Ground-state bootstrap of three planar rotors with ferromagnetic coupling

The angles φⱼ have period 2π, and nⱼ = −i ∂/∂φⱼ has no cut-off. H = n₁² + n₂² + n₃² + V, with
  V = −6 cos φ₁ − 6 cos φ₂ − 6 cos φ₃ − 3 cos(φ₁ − φ₃) − 3 cos(φ₂ − φ₃).
Bound the ground energy E₀ on both sides.

Bounds, including derived ones, are rounded outwards (lower ones down, upper ones up). Gaps and growth factors come from the printed numbers.

The ground state is invariant under (φ₁, φ₂, φ₃) → (−φ₁, −φ₂, −φ₃) and (φ₁, φ₂) → (φ₂, φ₁). For an angle θ, write i[H, θ] = 2κm with [θ, m] = i, and V′ = i[m, V]. The stationarity of m sin tθ is the recursion 2κt⟨m cos tθ m⟩ = ⟨V′ sin tθ⟩ − ½κt³⟨cos tθ⟩. For instance, at t = 1:
  θ = φ₁: κ = 1, m = n₁, V′ = 6 sin φ₁ + 3 sin(φ₁ − φ₃)
    ⟨m cos θ m⟩ = 1.5 − 0.25⟨cos φ₁⟩ + 0.75⟨cos φ₃⟩ − 1.5⟨cos 2φ₁⟩ − 0.75⟨cos(2φ₁ − φ₃)⟩
  θ = φ₁ − φ₃: κ = 2, m = 0.5n₁ − 0.5n₃, V′ = 3 sin φ₁ − 3 sin φ₃ + 3 sin(φ₁ − φ₃) + 1.5 sin(φ₂ − φ₃)
    ⟨m cos θ m⟩ = (6 + 6⟨cos φ₁⟩ + 6⟨cos φ₃⟩ − 4⟨cos(φ₁ − φ₃)⟩ + 3⟨cos(φ₁ − φ₂)⟩ − 6⟨cos(2φ₁ − φ₃)⟩ − 6⟨cos(φ₁ − 2φ₃)⟩ − 6⟨cos(2φ₁ − 2φ₃)⟩ − 3⟨cos(φ₁ + φ₂ − 2φ₃)⟩)/16
  θ = φ₃: κ = 1, m = n₃, V′ = 6 sin φ₃ − 3 sin(φ₁ − φ₃) − 3 sin(φ₂ − φ₃)
    ⟨m cos θ m⟩ = 1.5 + 0.75⟨cos φ₁⟩ + 0.75⟨cos φ₂⟩ − 0.25⟨cos φ₃⟩ − 1.5⟨cos 2φ₃⟩ − 0.75⟨cos(φ₁ − 2φ₃)⟩ − 0.75⟨cos(φ₂ − 2φ₃)⟩

For a real periodic F, H is the local energy ε = (H exp F)/exp F plus a positive form in the operators ∂ⱼ − ∂ⱼF. Take
  F = 1.6 cos φ₁ + 1.6 cos φ₂ + 1.6 cos φ₃ + 0.3 cos(φ₁ − φ₃) + 0.3 cos(φ₂ − φ₃)
  ∂₁F = −1.6 sin φ₁ − 0.3 sin(φ₁ − φ₃)
  ∂₂F = −1.6 sin φ₂ − 0.3 sin(φ₂ − φ₃)
  ∂₃F = −1.6 sin φ₃ + 0.3 sin(φ₁ − φ₃) + 0.3 sin(φ₂ − φ₃)
  ε = −4.02 − 4.88 cos φ₁ − 4.88 cos φ₂ − 5.36 cos φ₃ + 1.28 cos 2φ₁ − 2.4 cos(φ₁ − φ₃) − 0.09 cos(φ₁ − φ₂) + 1.28 cos 2φ₂ − 2.4 cos(φ₂ − φ₃) + 1.28 cos 2φ₃ + 0.48 cos(2φ₁ − φ₃) + 0.48 cos(φ₁ − 2φ₃) + 0.48 cos(2φ₂ − φ₃) + 0.48 cos(φ₂ − 2φ₃) + 0.09 cos(2φ₁ − 2φ₃) + 0.09 cos(φ₁ + φ₂ − 2φ₃) + 0.09 cos(2φ₂ − 2φ₃)
A sum of squares proves ε ≥ −18.16, so E₀ ≥ −18.16.

At level L, an operator O combines products of up to L of V's exponentials, and of up to L − 1 with one nⱼ. Every state has ⟨O†O⟩ ≥ 0, and the ground state is stationary and has ⟨O†[H, O]⟩ ≥ 0 too. The least and greatest ⟨H⟩ that they allow bound E₀, by exactly checked semidefinite duals. The gap is from the lower bound to the best trial energy, relative to the zero-point energy, E₀ − min V ≈ 6.34.

L | operators | lower, from ⟨O†O⟩ alone | lower | upper | gap | seconds
1 | 14 | −18.03 | −17.99 | none | 0.053 | 0.1
2 | 78 | −17.6663 | −17.6584 | −16.92 | 2.7×10⁻⁴ | 3

Trial states give E₀ ≤ −17.575 (a product state) and E₀ ≤ −17.6567 (all |nⱼ| ≤ 9). With constraints left out at level 2:

restriction | lower | distance from the best trial energy grows by
no exponential multiplies an nⱼ | −17.703 | ×27
only multiples of one term's angle | −17.6588 | ×1.2
no product of two exponentials | −17.671 | ×8.4
no new operator uses φ₁ − φ₃ or φ₂ − φ₃ | −17.6591 | ×1.4
no new operator uses φ₃ | −17.6600 | ×1.9

The constraints bound other means too. The last two columns are uncertified.

mean of | certified at level 2, with ⟨H⟩ ≤ the trial energy | an optimum of ⟨O†O⟩ ≥ 0 at level 1 | product state
cos(φ₁ − φ₃) | [0.80778, 0.80814] | 0.81 | 0.79
cos φ₁ | [0.87633, 0.87663] | 0.88 | 0.88
cos φ₃ | [0.88887, 0.88919] | 0.89 | 0.89
n₁² | [0.9667, 0.9687] | 0.85 | 0.98
n₁n₂ | [−0.0122, −0.0100] | −0.012 | 0 within 10⁻⁴
n₃² | [1.1065, 1.1085] | 0.99 | 1.12

O = −sin φ₁ − sin φ₂ − sin φ₃ has zero mean, ⟨O[H, O]⟩ ≤ 2.405 and ⟨O²⟩ ≥ 0.72, so E₁ − E₀ ≤ 3.341 (diagonalization gives 3.245). The harmonic approximation min V + ½Σω, with min V ≈ −24 and ω ≈ 3.46, 4.24, 5.48, gives −17.41, which is provably too high.